Two-electron density-matrix bounds for formyl fluoride (CHOF) with C–O at 1.7 Å, (8e, 7o)

The model geometry is planar Cs, with these bond lengths in Å: C–F 1.33; C–O 1.18; C–H 1.11. Angles: O–C–F 123°, H–C–F 110°. From there C–O is set to 1.7 Å, the pieces moving rigidly. H is the Coulomb Hamiltonian of 8 electrons in the 7 natural orbitals of a ¹A′ CASSCF/cc-pVDZ solution, with 8 inner orbitals (8 a′) kept full. This finite model is defined by its integrals in double precision, and its lower bounds say nothing about the continuum.

Orbitals (Cs labels; main atomic weights):
1 (a″): F 2pπ
2 (a′): σ(C–H); H 1s 41%, C 2s 28%
3 (a′): σ(C–O); O 2p 56%, C 2p 28%
4 (a″): π(C–O); O 2p 66%, C 2p 33%
5 (a″): π*(C–O); C 2p 60%, O 2p 34%
6 (a′): σ*(C–O); O 2p 42%, C 2p 27%
7 (a′): σ*(C–H); H 1s 54%, C 2p 28%

The determinant Φ with occupations |2222000⟩ lies at −212.5212 hartree. E is H's lowest singlet eigenvalue, in millihartree (mEh) from there, and −E will be called the correlation energy. How closely does each positivity condition bound E, and what does it forbid?

Energy bounds are rounded outwards (lower ones down, upper ones up). The gaps and percentages that follow come from the printed numbers, and are rounded down where marked ≥.

⟨H⟩ is linear in the one- and two-electron density matrices (the moments), so its minimum under conditions that every state obeys is a lower bound, here certified in interval arithmetic. The minimizing moments are called the optimum. With annihilators a, occupations n = a†a and their total N, ⟨B†B⟩ ≥ 0 for any linear combination B of monomials aa (D), a†a† (Q) or a†a (G). For aaa (T1) or a†aa (T2), the three-electron terms cancel in ⟨B†B + BB†⟩ ≥ 0. The moments are spin-invariant, and obey the sum rules ⟨X(N − 8)⟩ = ⟨XS_z⟩ = 0 for X = 1 or a†a. So the 8 electrons form 10 singlet and 18 triplet pairs, and the 6 holes 6 and 9. The 353 distinct moments fill blocks of these sizes.
operators | A′ | A″
D, Q, spin 0 | 16 | 12
D, Q, spin 1 | 9 | 12
G, spin 0 | 25 | 24
G, spin 1 | 25 | 24
T1, spin 1/2 | 56 | 56
T1, spin 3/2 | 16 | 19
T2, spin 1/2 | 172 | 171
T2, spin 3/2 | 72 | 75

H couples Φ by V = 198 mEh to a function with occupations |2220200⟩ that lies Δ = 431 above it, so those two alone reach about Δ/2 − √(V² + Δ²/4) = −77. Full CI (254 ¹A′ functions) gives a state Ψ with the leading weights |2222000⟩ 0.835, |2220200⟩ 0.080, |2211110⟩ 0.038, |2202020⟩ 0.021, |2200220⟩ 0.0077, |2022002⟩ 0.0058 and occupations 1.999, 1.978, 1.897, 1.775, 0.226, 0.105, 0.020. Ψ proves E ≤ −177.982 and is numerically exact, so a lower bound's gap to that is its own slack. Among cheaper upper bounds, CISD (49 functions) gives −159.0, CISDT (131 functions) gives −163.0 and CISDTQ (218 functions) gives −177.54.

In the ladder, Pauli caps each spin orbital at one electron. An eigenvalue is the least value of a condition's mean square over B with coefficients of norm 1, and the last column has those below −10⁻⁵ of the next two conditions, at each optimum.
conditions | E ≥ | gap | gap over −E | seconds | eigenvalues
D | −4178 | 4000.018 | 2247% | 0.1 | Q −3.0, G −12
D+Pauli | −3825 | 3647.018 | 2049% | 0.1 | Q −1.0, G −6.0
DQ | −690 | 512.018 | 288% | 0.2 | G −1.2, T1 −0.40
DG | −202.3 | 24.318 | 14% | 0.2 | Q −0.055, T1 −0.053
DQG | −193.56 | 15.578 | 8.8% | 0.3 | T1 −0.016, T2 −0.026
DQG+T1 | −183.95 | 5.968 | 3.4% | 0.6 | T2 −0.0057
DQG+T2 | −179.938 | 1.956 | 1.1% | 3.1 | T1 −0.00008
DQG+T1+T2 | −179.925 | 1.943 | 1.1% | 3.6 | –

D alone lets orbital 1 [F 2pπ] hold 3.97 electrons, and Pauli closes 8.8% of the D gap.

The D+Pauli optimum violates Q, for example on orbital 1 [F 2pπ]. For B = a†₁↑a†₁↓, B†B = (1−n₁↑)(1−n₁↓) = 1 − n₁↑ − n₁↓ + n₁↑n₁↓ has the rounded mean 0.000 in Ψ, but −0.994 in that optimum. In all, Q closes 86% of the D+Pauli gap. Imposing this inequality alone gives E ≥ −3108, or 23% of the gain from Q.

The DQ optimum violates G, for example on orbitals 2 [σ(C–H)], 3 [σ(C–O)], 6 [σ*(C–O)] and 7 [σ*(C–H)]. Take B₁ = a†₆↑a₃↑, B₂ = a†₃↓a₆↓ and B₃ = a†₂↑a₇↑.
rounded mean of | Ψ | DQ
B₁†B₁ = n₃↑(1−n₆↑) = n₃↑ − n₃↑n₆↑ | 0.942 | 0.747
B₂†B₂ = (1−n₃↓)n₆↓ = n₆↓ − n₃↓n₆↓ | 0.046 | 0.251
B₃†B₃ = (1−n₂↑)n₇↑ = n₇↑ − n₂↑n₇↑ | 0.009 | 0.085
B₁†B₂ = a†₃↑a₆↑a†₃↓a₆↓ = a†₃↑a†₃↓a₆↓a₆↑ | −0.160 | −0.356
B₁†B₃ = a†₃↑a₆↑a†₂↑a₇↑ = −a†₂↑a†₃↑a₇↑a₆↑ | 0.014 | 0.265
B₂†B₃ = a†₆↓a₃↓a†₂↑a₇↑ = −a†₂↑a†₆↓a₇↑a₃↓ | −0.004 | 0.106
For B = B₁ + B₂ − B₃, the last column gives ⟨B†B⟩ = 0.747 + 0.251 + 0.085 − 2×0.356 − 2×0.265 − 2×0.106 = −0.371, against 0.657 in Ψ. In all, G closes 97% of the DQ gap. Imposing this 3×3 block alone gives E ≥ −680, or 2.0% of the gain from G. All of G on these 4 orbitals gives E ≥ −629, or 12% of that gain.

The DG optimum violates Q, for example on orbitals 2 [σ(C–H)], 4 [π(C–O)] and 5 [π*(C–O)]. Take B₁ = a†₅↑a†₅↓, B₂ = a†₄↑a†₄↓ and B₃ = a†₂↑a†₂↓.
rounded mean of | Ψ | DG
B₁†B₁ = (1−n₅↑)(1−n₅↓) = 1 − n₅↑ − n₅↓ + n₅↑n₅↓ | 0.866 | 0.864
B₂†B₂ = (1−n₄↑)(1−n₄↓) = 1 − n₄↑ − n₄↓ + n₄↑n₄↓ | 0.092 | 0.094
B₃†B₃ = (1−n₂↑)(1−n₂↓) = 1 − n₂↑ − n₂↓ + n₂↑n₂↓ | 0.009 | 0.013
B₁†B₂ = a₅↓a₅↑a†₄↑a†₄↓ = a†₄↑a†₄↓a₅↓a₅↑ | −0.273 | −0.273
B₁†B₃ = a₅↓a₅↑a†₂↑a†₂↓ = a†₂↑a†₂↓a₅↓a₅↑ | −0.017 | −0.093
B₂†B₃ = a₄↓a₄↑a†₂↑a†₂↓ = a†₂↑a†₂↓a₄↓a₄↑ | 0.005 | 0.002
For B = B₁ + 2B₂ + 2B₃, the last column gives ⟨B†B⟩ = 0.864 + 4×0.094 + 4×0.013 − 4×0.273 − 4×0.093 + 8×0.002 = −0.156, against 0.150 in Ψ. In all, Q closes 36% of the DG gap. Imposing this 3×3 block alone gives E ≥ −201.9, or 4.6% of the gain from Q. All of Q on these 3 orbitals gives E ≥ −201.8, or 5.7% of that gain.

The DQG optimum violates T1, for example on orbitals 3 [σ(C–O)], 4 [π(C–O)], 5 [π*(C–O)] and 6 [σ*(C–O)]. Take B₁ = a₆↑a₄↓a₄↑ and B₂ = a₅↓a₄↑a₃↑ (braces are anticommutators).
rounded mean of | Ψ | DQG
{B₁†, B₁} = n₄↑n₄↓n₆↑ + (1−n₄↑)(1−n₄↓)(1−n₆↑) = 1 − n₄↑ − n₄↓ − n₆↑ + n₄↑n₄↓ + n₄↑n₆↑ + n₄↓n₆↑ | 0.104 | 0.109
{B₂†, B₂} = n₃↑n₄↑n₅↓ + (1−n₃↑)(1−n₄↑)(1−n₅↓) | 0.006 | 0.000
{B₁†, B₂} = −[n₄↑ + (1−n₄↑)]a†₄↓a†₆↑a₅↓a₃↑ = −a†₄↓a†₆↑a₅↓a₃↑ | −0.020 | −0.030
In the last column B₂ has a mean square of about zero, which by Cauchy–Schwarz leaves no room for such a cross term. For B = B₁ + 3B₂, ⟨B†B + BB†⟩ = 0.109 + 9×0.000 − 6×0.030 = −0.071, against 0.038 in Ψ. In all, T1 closes 62% of the DQG gap. Imposing this 2×2 block alone gives E ≥ −192.77, or 8.2% of the gain from T1. All of T1 on these 4 orbitals gives E ≥ −190.47, or 32% of that gain.

The DQG optimum violates T2, for example on orbitals 3 [σ(C–O)], 4 [π(C–O)], 5 [π*(C–O)] and 6 [σ*(C–O)]. Take B₁ = a†₄↓a₅↑a₃↑ and B₂ = a†₅↓a₆↑a₅↑.
rounded mean of | Ψ | DQG
{B₁†, B₁} = n₃↑(1−n₄↓)n₅↑ + (1−n₃↑)n₄↓(1−n₅↑) = n₄↓ − n₃↑n₄↓ + n₃↑n₅↑ − n₄↓n₅↑ | 0.105 | 0.116
{B₂†, B₂} = n₅↑(1−n₅↓)n₆↑ + (1−n₅↑)n₅↓(1−n₆↑) | 0.006 | 0.000
{B₁†, B₂} = −[n₅↑ + (1−n₅↑)]a†₃↑a†₅↓a₆↑a₄↓ = −a†₃↑a†₅↓a₆↑a₄↓ | −0.020 | −0.030
In the last column B₂ has a mean square of about zero, which by Cauchy–Schwarz leaves no room for such a cross term. For B = B₁ + 3B₂, ⟨B†B + BB†⟩ = 0.116 + 9×0.000 − 6×0.030 = −0.064, against 0.039 in Ψ. In all, T2 closes 87% of the DQG gap. Imposing this 2×2 block alone gives E ≥ −192.91, or 4.8% of the gain from T2. All of T2 on these 4 orbitals gives E ≥ −189.70, or 28% of that gain.

The DQG+T1 optimum violates T2, for example on orbitals 3 [σ(C–O)], 5 [π*(C–O)], 6 [σ*(C–O)] and 7 [σ*(C–H)]. Take B₁ = a†₅↓a₆↑a₅↑, B₂ = a†₃↓a₆↑a₃↑ and B₃ = a†₇↓a₇↑a₆↑.
rounded mean of | Ψ | DQG+T1
{B₁†, B₁} = n₅↑(1−n₅↓)n₆↑ + (1−n₅↑)n₅↓(1−n₆↑) = n₅↓ − n₅↑n₅↓ + n₅↑n₆↑ − n₅↓n₆↑ | 0.00581 | 0.00810
{B₂†, B₂} = n₃↑(1−n₃↓)n₆↑ + (1−n₃↑)n₃↓(1−n₆↑) | 0.00936 | 0.00783
{B₃†, B₃} = n₆↑n₇↑(1−n₇↓) + (1−n₆↑)(1−n₇↑)n₇↓ | 0.00140 | 0.00163
{B₁†, B₂} = [n₆↑ + (1−n₆↑)]a†₃↓a†₅↑a₅↓a₃↑ = a†₃↓a†₅↑a₅↓a₃↑ | 0.00609 | 0.00752
{B₁†, B₃} = −[n₆↑ + (1−n₆↑)]a†₅↑a†₇↓a₇↑a₅↓ = −a†₅↑a†₇↓a₇↑a₅↓ | 0.00090 | 0.00151
{B₂†, B₃} = −[n₆↑ + (1−n₆↑)]a†₃↑a†₇↓a₇↑a₃↓ = −a†₃↑a†₇↓a₇↑a₃↓ | 0.00010 | −0.00023
For B = B₁ − B₂ − B₃, the last column gives ⟨B†B + BB†⟩ = 0.00810 + 0.00783 + 0.00163 − 2×0.00752 − 2×0.00151 − 2×0.00023 = −0.00096, against 0.00279 in Ψ. In all, T2 closes 67% of the DQG+T1 gap. Imposing this 3×3 block alone gives E ≥ −183.93, or 0.5% of the gain from T2. All of T2 on these 4 orbitals gives E ≥ −183.92, or 0.7% of that gain.

The optima's moments, here and above, are uncertified. In this selection, n with no arrow counts both spins, and S is an orbital's spin.
rounded mean of | Ψ | DQG+T1+T2 | DQG+T1 | DQG | DQ
n₁ | 1.999 | 1.999 | 1.999 | 1.999 | 1.997
n₂ | 1.978 | 1.978 | 1.975 | 1.972 | 1.830
n₃ | 1.897 | 1.890 | 1.887 | 1.883 | 1.495
n₄ | 1.775 | 1.777 | 1.776 | 1.767 | 1.486
n₅ | 0.226 | 0.224 | 0.226 | 0.232 | 0.516
n₆ | 0.105 | 0.112 | 0.116 | 0.121 | 0.504
n₇ | 0.020 | 0.020 | 0.021 | 0.025 | 0.172
a†₅↑a†₅↓a₄↓a₄↑ | −0.273 | −0.269 | −0.270 | −0.275 | −0.445
a†₆↑a†₆↓a₃↓a₃↑ | −0.160 | −0.165 | −0.165 | −0.172 | −0.356
a†₇↑a†₇↓a₂↓a₂↑ | −0.083 | −0.083 | −0.084 | −0.094 | −0.137
S₅·S₆ | −0.022 | −0.023 | −0.023 | −0.026 | −0.016
S₃·S₄ | −0.022 | −0.023 | −0.023 | −0.029 | −0.019

So −179.925 ≤ E ≤ −177.982. CISD provably holds at least 159.0/193.56 ≥ 82.1% of the correlation energy by DQG, and 159.0/179.925 ≥ 88.3% by DQG+T1+T2.